Density-matrix conditions for a hexagonal bipyramid in the Hubbard model

The eight sites have one orbital each, and the 18 bonds are 1–2–…–7, 1–6, 1–7, 1–8, 2–7, 2–8, 3–7, 3–8, 4–7, 4–8, 5–7, 5–8 and 6–8. The Hamiltonian is H = −t Σ hᵢⱼ + U Σ nᵢ↑nᵢ↓, where hᵢⱼ = Σσ (c†ᵢσ cⱼσ + h.c.) hops along a bond. Here t = 1 and U = 12, so energies are in units of t.

We bound E₀, the lowest energy of this finite lattice model with seven electrons and any spin, by minimizing ⟨H⟩ under conditions that every two-electron density matrix obeys. The dual solutions are verified in interval arithmetic.

Bounds are rounded outwards (lower ones down, upper ones up). Gaps, gains and their percentages come from the printed numbers.

The one-electron levels are −4.606, −1 (twice), 0, 1 (twice), 2 and 2.606, so seven free electrons leave an open shell, with one in the orbital at 0. The best determinant found gives E₀ ≤ −4.743 and a Lanczos vector of spin 1/2 over 3920 determinants gives E₀ ≤ −6.025, a correlation energy of 1.282.

Averaged over spin rotations and the 24 permutations of the sites that preserve H, the one- and two-electron density matrices have 106 distinct entries, which fix ⟨H⟩ and are tied by ⟨Σnᵢ⟩ = 7 and ⟨c†c(Σnᵢ − 7)⟩ = 0. Condition D asks for ⟨A†A⟩ ≥ 0 for every combination A of products cc, which gives blocks of 36 singlet and 28 triplet pairs. Alone, it lets all 21 electron pairs take the ground state of two electrons with the one-body terms divided by 6. That energy is at least −1.3389 for a singlet and −0.9343 for a triplet, so E₀ ≥ 21×(−1.3389) = −28.1169. This puts 6.24 electrons in one orbital.

Q does the same for c†c†, and G for c†c less a constant, with 64 charge and 64 spin operators. T1 and T2 ask for ⟨A†A + AA†⟩ ≥ 0 with A made of ccc or of c†cc, in which three-electron terms cancel; T2 has 512 spin-½ and 224 spin-3/2 operators. Symmetry splits the blocks further.

conditions | largest block | seconds | E₀ ≥ | gap/correlation energy
DQ | 12 | 0.08 | −9.589 | 278%
DG | 16 | 0.1 | −7.618 | 124%
DQG | 16 | 0.2 | −7.562 | 120%
DQG + T1 | 33 | 0.3 | −6.895 | 68%
DQG + T2 terms within a bond | 24 | 0.2 | −7.282 | 98%
DQG + T2 terms on any two sites | 42 | 0.2 | −7.105 | 84%
DQG + T1 + T2 | 102 | 1.8 | −6.659 | 49%
DQG at Sᶻ = ½, without the spin average | 31 | 0.5 | −7.360 | 104%

The optima found violate the missing conditions by these lowest eigenvalues, for A with a unit vector of coefficients over distinct products of spin orbitals.

optimum | Q (singlet, triplet) | G (charge, spin) | T1 (spin ½, 3/2) | T2 (spin ½, 3/2)
D | −2.2, −2.2 | −2.4, −16 | −2.3, −2.3 | −16, −16
DQ | imposed | −0.57, −0.60 | −0.20, −0.15 | −0.68, −0.66
DG | −0.056, ≥ 0 | imposed | −0.11, −0.029 | −0.12, −0.078
DQG | imposed | imposed | −0.081, −0.026 | −0.12, −0.074
DQG + T1 | imposed | imposed | imposed | −0.025, −0.026

A most violated T2 operator at the DQG optimum has 2%, 51% and 47% of its weight on one, two and three sites. Of the 0.903 that T1 and T2 gain together, T1 alone brings 74% and T2 within bonds 31%. Taking one block out of DQG lowers its unrounded bound by 1.812 for D's singlets, 0.490 for G's spin block, 0.122 for G's charge block, 0.056 for Q's singlets and 0.017 for D's triplets, and by under 0.001 for Q's triplets. Some of the uncertified optimal moments compare with the symmetry-averaged trial state's as follows.

moment | DQ | DQG | all five | trial state
⟨n₁⟩ | 0.878 | 0.876 | 0.883 | 0.892
⟨n₇⟩ | 0.866 | 0.872 | 0.850 | 0.825
⟨n₁↑n₁↓⟩ | 0.009 | 0.012 | 0.017 | 0.022
⟨n₇↑n₇↓⟩ | 0.006 | 0.013 | 0.019 | 0.023
⟨h₁₂⟩ | 0.786 | 0.619 | 0.544 | 0.528
⟨h₁₇⟩ | 0.469 | 0.422 | 0.422 | 0.414
⟨S₁·S₂⟩ | −0.456 | −0.243 | −0.250 | −0.313
⟨S₁·S₇⟩ | −0.170 | −0.089 | −0.113 | −0.047
natural occupation 3 | 1.668 | 1.420 | 1.339 | 1.356
natural occupation 4 | 0.912 | 0.994 | 0.985 | 1.000
natural occupation 5 | 0.295 | 0.482 | 0.585 | 0.611

As the electron number N varies, the first three rungs give these lower bounds.

N | best determinant | trial spin | E₀ ≤ | DQ | DG | DQG | last gap/correlation energy
3 | −7.705 | 1/2 | −8.925 | −9.691 | −9.155 | −9.155 | 19%
4 | −7.642 | 1 | −9.292 | −10.516 | −9.724 | −9.697 | 25%
5 | −6.935 | 1/2 | −8.462 | −10.751 | −9.597 | −9.557 | 72%
6 | −5.795 | 0 | −7.468 | −10.546 | −8.958 | −8.903 | 86%
7 | −4.743 | 1/2 | −6.025 | −9.589 | −7.618 | −7.562 | 120%
8 | −1.982 | 0 | −2.607 | −5.875 | −3.998 | −3.803 | 191%
9 | 7.395 | 1/2 | 6.912 | 3.228 | 2.884 | 4.972 | 402%